Frustrating spins 1 on a closed ladder of 4 rungs with crossed diagonals

All 8 sites have spin s = 1. H = Σ J Sᵢ·Sⱼ over 20 bonds:
J = 1 on 1–2, 1–4, 1–5, 1–8, 2–3, 2–6, 3–4, 3–7, 3–8, 5–6, 6–7
J = x on 1–6, 2–5, 2–7, 3–6, 4–5, 4–7, 4–8, 5–8, 7–8
As x rises from 0, bound the first point x* at which the ground state's total spin changes.

Bounds are rounded outwards (lower ones down, upper ones up), and the intercepts and slopes of the states' lines are rounded up. Percentages come from the printed bounds.

Write H = A + xB. For x ≤ 0, Lieb–Mattis applies to the sublattices {1,3,6} and {2,4,5,7,8}, of spins 3×1 = 3 and 5×1 = 5, so S = 2. Let E be the lowest energy with S = 2, and F that of the other 8 sectors. Certified diagonalization (<0.1 s) gives, at x = 0:
S | multiplets | energy ≥ | slope ⟨B⟩ ≤
0 | 91 | −10.417 | −0.095
1 | 232 | −12.069 | 3.736
2 | 280 | −13.748 | 8.440
3 | 238 | −11.568 | 8.420
4 | 154 | −8.619 | 8.460
5 | 76 | −4.899 | 8.537
The 3 sectors left out have energy ≥ −0.409.

Split B into solvable pieces, with S(…) summing spins:
  0.5 S(5,7)·S(2,4,8) ≥ −0.5×2×(3 + 1) = −4
  0.5 S₂·S(5,7) ≥ −0.5×1×(2 + 1) = −1.5
  0.25 S(4,5,8)² ≥ 0; likewise S(4,7,8)²
  S₆·S(1,3) ≥ −1×(2 + 1) = −3
Pairs in several pieces get their full J: 2×0.5 = 1 on 2–5, 4–5, 4–8 (and pairs equivalent by symmetry). Subtract the squares' s(s+1) terms, 1.5×2 = 3. So B ≥ −4 − 1.5 − 3 − 3 = −11.5. By Weyl, F ≥ −12.069 − 11.5x while E's state at x = 0 gives E ≤ −13.747 + 8.44x, so x* ≥ 1.678/19.94 ≥ 0.0841.

E and F are concave, so they lie above their chords and below their states' lines ⟨A⟩ + x⟨B⟩. The spin holds while one of E's lines is under F's chords, and has changed once one of F's lines is under E's chords. A coarse scan first finds the spin changed at x = 0.5, so start there.
x = 0.5: E ≥ −10.2 with line −11.056 + 1.713x, and F ≥ −11.916 (S = 0) with line −8.635 − 6.559x.
  −13.747 + 8.44x minus F's chord is −1.678 at 0 and 2.389 at 0.5, so x* ≥ 0.5×1.678/4.067 ≥ 0.20.
  −8.635 − 6.559x minus E's chord is 5.113 at 0 and −1.7145 at 0.5, so x* ≤ 0.5×5.113/6.8275 ≤ 0.38.
x = 0.3: E ≥ −11.323 with line −13.555 + 7.442x, and F ≥ −11.209 (S = 1) with line −11.689 + 1.605x.
  [0, 0.3] is safe: at worst, at 0.3, −11.322 < −11.209.
  −13.555 + 7.442x minus F's chord is −0.1134 at 0.3 and 2.082 at 0.5, so x* ≥ 0.3 + 0.2×0.1134/2.1954 ≥ 0.310.
  −11.689 + 1.605x minus E's chord is 0.1155 at 0.3 and −0.6865 at 0.5, so x* ≤ 0.3 + 0.2×0.1155/0.802 ≤ 0.329.
x = 0.34: E ≥ −11.0324 with line −13.4339 + 7.0635x, and F ≥ −11.1561 (S = 1) with line −11.4833 + 0.9626x.
  −13.555 + 7.442x minus F's chord is −0.1134 at 0.3 and 0.13138 at 0.34, so x* ≥ 0.3 + 0.04×0.1134/0.24478 ≥ 0.3185.
  −11.4833 + 0.9626x minus E's chord is 0.12848 at 0.3 and −0.123616 at 0.34, so x* ≤ 0.3 + 0.04×0.12848/0.252096 ≤ 0.3204.
x = 0.32: E ≥ −11.1758 with line −13.5021 + 7.2701x, and F ≥ −11.1789 (S = 1) with line −11.5971 + 1.3072x.
  −13.5021 + 7.2701x minus F's chord is −0.11207 at 0.3 and 0.003232 at 0.32, so x* ≥ 0.3 + 0.02×0.11207/0.115302 ≥ 0.3194.
  −11.5971 + 1.3072x minus E's chord is 0.11806 at 0.3 and −0.002996 at 0.32, so x* ≤ 0.3 + 0.02×0.11806/0.121056 ≤ 0.3196.

So 0.3194 ≤ x* ≤ 0.3196. The width is 0.063% of the lower end, and Weyl's bound reached 26% of that end. To first order in x, S = 1 would cross at (−12.069 + 13.748)/(8.44 − 3.736) ≈ 0.357. Classical spins start to cant near 0.299. Further diagonalization finds a ground state with S = 1 at x = 0.321; S = 0 at x = 0.5, 1, 1.5, 2, 3, 5 and 10.